Ground-state bootstrap of a chain of quartic oscillators

On the whole of ℝ³, with ħ = 1, H = ½(p_x² + p_y² + p_z²) + V and
  V = 0.5(x² + y² + z²) + (x⁴ + y⁴ + z⁴) + (xy + yz) + 0.5(x + y + z).
Bound the ground energy E₀ on both sides.

Bounds, including derived ones, are rounded outwards (lower ones down, upper ones up). Widths and growth factors come from the printed numbers, and keep two significant digits.

Expanded, V = x⁴ + y⁴ + z⁴ + 0.5x² + xy + 0.5y² + yz + 0.5z² + 0.5x + 0.5y + 0.5z. The ground state is invariant under (x, z) → (z, x). The partial derivatives of V are
  V_x = 4x³ + x + y + 0.5
  V_y = 4y³ + x + y + z + 0.5
  V_z = 4z³ + y + z + 0.5
Stationarity, ⟨[H, O]⟩ = 0, gives
  O = xp_x: ⟨p_x²⟩ = 4⟨x⁴⟩ + ⟨x²⟩ + ⟨xy⟩ + 0.5⟨x⟩
  O = yp_y: ⟨p_y²⟩ = 4⟨y⁴⟩ + ⟨xy⟩ + ⟨y²⟩ + ⟨yz⟩ + 0.5⟨y⟩
  O = p_x: 4⟨x³⟩ + ⟨x⟩ + ⟨y⟩ + 0.5 = 0
  O = p_y: 4⟨y³⟩ + ⟨x⟩ + ⟨y⟩ + ⟨z⟩ + 0.5 = 0
  O = xp_y − yp_x: −4⟨x³y⟩ + 4⟨xy³⟩ + ⟨x²⟩ + ⟨xz⟩ − ⟨y²⟩ + 0.5⟨x⟩ − 0.5⟨y⟩ = 0
So E₀ = ⟨ε⟩, with ε = 3x⁴ + 3y⁴ + 3z⁴ + x² + 2xy + y² + 2yz + z² + 0.75x + 0.75y + 0.75z.

Every state has ⟨O†O⟩ ≥ 0, and the ground state also has ⟨O†[H, O]⟩ ≥ 0, as O cannot lower its energy. For O = ∂_x + W, with a polynomial W, these are ⟨P⟩ ≥ 0 and ⟨N⟩ ≥ 0, where
  P = xV_x + W² − W_x, N = ½V_xx − 2WV_x + 0.5|∇W|², and likewise in the other variables.

From below:
  O = ∂_x + 0.22 + 1.5x + 0.34y − 0.04z − 0.23x² + 0.04y² − 0.02z²: P₁ = 4.0529x⁴ − 0.0184x²y² + 0.0092x²z² + 0.0016y⁴ − 0.0016y²z² + 0.0004z⁴ − 0.69x³ − 0.1564x²y + 0.0184x²z + 0.12xy² − 0.06xz² + 0.0272y³ − 0.0032y²z − 0.0136yz² + 0.0016z³ + 3.1488x² + 2.02xy − 0.12xz + 0.1332y² − 0.0272yz − 0.0072z² + 1.62x + 0.1496y − 0.0176z − 1.4516
  O = ∂_y + 0.18 + 0.34x + 1.5y + 0.34z + 0.05x² − 0.18y² + 0.05z²: P₂ = 0.0025x⁴ − 0.018x²y² + 0.005x²z² + 4.0324y⁴ − 0.018y²z² + 0.0025z⁴ + 0.034x³ + 0.15x²y + 0.034x²z − 0.1224xy² + 0.034xz² − 0.54y³ − 0.1224y²z + 0.15yz² + 0.034z³ + 0.1336x² + 2.02xy + 0.2312xz + 3.1852y² + 2.02yz + 0.1336z² + 0.1224x + 1.4y + 0.1224z − 1.4676
  O = ∂_z + 0.22 − 0.04x + 0.34y + 1.5z − 0.02x² + 0.04y² − 0.23z²: P₃ = 0.0004x⁴ − 0.0016x²y² + 0.0092x²z² + 0.0016y⁴ − 0.0184y²z² + 4.0529z⁴ + 0.0016x³ − 0.0136x²y − 0.06x²z − 0.0032xy² + 0.0184xz² + 0.0272y³ + 0.12y²z − 0.1564yz² − 0.69z³ − 0.0072x² − 0.0272xy − 0.12xz + 0.1332y² + 2.02yz + 3.1488z² − 0.0176x + 0.1496y + 1.62z − 1.4516
  ε − 0.5P₁ − 0.5P₂ − 0.5P₃ = 0.9721x⁴ + 0.019x²y² − 0.0117x²z² + 0.9822y⁴ + 0.019y²z² + 0.9721z⁴ + 0.3272x³ + 0.01x²y + 0.0038x²z + 0.0028xy² + 0.0038xz² + 0.2428y³ + 0.0028y²z + 0.01yz² + 0.3272z³ − 0.6376x² − 0.0064xy + 0.0044xz − 0.7258y² − 0.0064yz − 0.6376z² − 0.1124x − 0.0996y − 0.1124z + 2.1854
This equals 1.8 + vᵀGv, where the positive pivots of G's Gaussian elimination show that it is a sum of squares:
  v = (z², y², x², z, y, x, 1), G = [0.9721, 0.0095, −0.00585, 0.1636, 0.005, 0.0019, −0.335; 0.0095, 0.9822, 0.0095, 0.0014, 0.1214, 0.0014, −0.374; −0.00585, 0.0095, 0.9721, 0.0019, 0.005, 0.1636, −0.335; 0.1636, 0.0014, 0.0019, 0.0324, −0.0032, 0.0022, −0.0562; 0.005, 0.1214, 0.005, −0.0032, 0.0222, −0.0032, −0.0498; 0.0019, 0.0014, 0.1636, 0.0022, −0.0032, 0.0324, −0.0562; −0.335, −0.374, −0.335, −0.0562, −0.0498, −0.0562, 0.3854], pivots ≈ 0.97, 0.98, 0.97, 0.0049, 0.0038, 0.0023, 0.015
Hence E₀ ≥ 1.8.

From above:
  O = ∂_x + 2.7x: N₄ = −21.6x⁴ + 0.6x² − 5.4xy − 2.7x + 4.145
  O = ∂_y + 2.8y: N₅ = −22.4y⁴ − 5.6xy + 0.4y² − 5.6yz − 2.8y + 4.42
  O = ∂_z + 2.7z: N₆ = −21.6z⁴ − 5.4yz + 0.6z² − 2.7z + 4.145
  −ε − 0.19N₄ − 0.18N₅ − 0.19N₆ + 0.07V_x + 0.04V_y + 0.07V_z = 1.104x⁴ + 1.032y⁴ + 1.104z⁴ + 0.28x³ + 0.16y³ + 0.28z³ − 1.114x² + 0.034xy − 1.072y² + 0.034yz − 1.114z² − 0.127x − 0.066y − 0.127z − 2.2807
This equals −3.22 + vᵀGv:
  v = (z², y², x², z, y, x, 1), G = [1.104, 0, 0, 0.14, 0, 0, −0.58; 0, 1.032, 0, 0, 0.08, 0, −0.55; 0, 0, 1.104, 0, 0, 0.14, −0.58; 0.14, 0, 0, 0.046, 0.017, 0, −0.0635; 0, 0.08, 0, 0.017, 0.028, 0.017, −0.033; 0, 0, 0.14, 0, 0.017, 0.046, −0.0635; −0.58, −0.55, −0.58, −0.0635, −0.033, −0.0635, 0.9393], pivots ≈ 1.1, 1.0, 1.1, 0.028, 0.012, 0.0033, 0.025
Hence E₀ ≤ 3.22.

Give weight 1 to x, y and z and weight 2 to each momentum. Both conditions, for all O up to a total weight, and stationarity, for products of two such O, form a semidefinite program in the moments. Its least and greatest ⟨H⟩ bound E₀, and its duals are checked exactly. The width between the bounds is relative to the zero-point energy, E₀ − min V ≈ 2.53.

constraints | free moments | lower | upper | width | seconds
⟨V⟩ with position moments only | 21 | −0.2326 | none | — | 0.02
weight 2, without ⟨O†[H, O]⟩ ≥ 0 | 18 | 1.82 | none | — | 0.03
weight 2 (13 operators) | 28 | 1.82 | 3.14 | 0.52 | 0.06
weight 3 (32 operators) | 78 | 2.2976 | 2.349 | 0.020 | 0.4
weight 4 (71 operators) | 149 | 2.302188 | 2.30286 | 2.7×10⁻⁴ | 4
weight 5 (140 operators) | 297 | 2.30220694 | 2.30220773 | 3.1×10⁻⁷ | 47

Trial states give E₀ ≤ 2.337 (Hartree product) and E₀ ≤ 2.30220698 (24 oscillator states a variable). The bootstrap's upper bound passes the first at weight 4.

With constraints left out at weight 3, each bound's distance from the opposite end of the best interval, [2.30220694, 2.30220698], grows by the factor in brackets:

restriction | lower | upper
momenta appear in no product | 2.290 (×2.6) | 3.03 (×16)
no O above weight 2 mixes variables | 2.2961 (×1.3) | 2.358 (×1.2)
no O above weight 2 mixes three variables | 2.2976 (×1.0) | 2.349 (×1.0)
⟨O†O⟩ only to weight 2 | 1.82 (×100) | 3.14 (×18)
no O of weight 3 acts on y | 2.13 (×37) | 2.61 (×6.6)

The same constraints bound other means. The further columns are uncertified.

mean of | certified at weight 3 | a loose optimum at weight 2, without ⟨O†[H, O]⟩ ≥ 0 | Hartree product state
x | [−0.124, −0.104] | −0.085 | −0.11
y | [−0.085, −0.059] | −0.061 | −0.073
x² | [0.264, 0.277] | 0.35 | 0.27
y² | [0.262, 0.277] | 0.37 | 0.26
xy | [−0.033, −0.022] | −0.076 | 0.0082
xz | [0.014, 0.026] | 0.033 | 0.013
x⁴ | [0.2000, 0.2089] | 0.13 | 0.19
p_x² | [0.993, 1.019] | 0.77 | 1.00

The covariance of x and y is in [−0.044, −0.028], so they are anticorrelated. O = x − z + 0.05x² − 0.02xy + 0.02yz − 0.05z² − 0.1x³ + 0.03x²y − 0.03yz² + 0.1z³ has zero mean, ⟨O[H, O]⟩ ≤ 0.8468 and ⟨O²⟩ ≥ 0.4093, so E₁ − E₀ ≤ 2.069 (diagonalization gives 1.565). The variance of x is at least 0.248, so the dipole sum rule makes its polarizability at least 4 × 0.248² ≥ 0.246.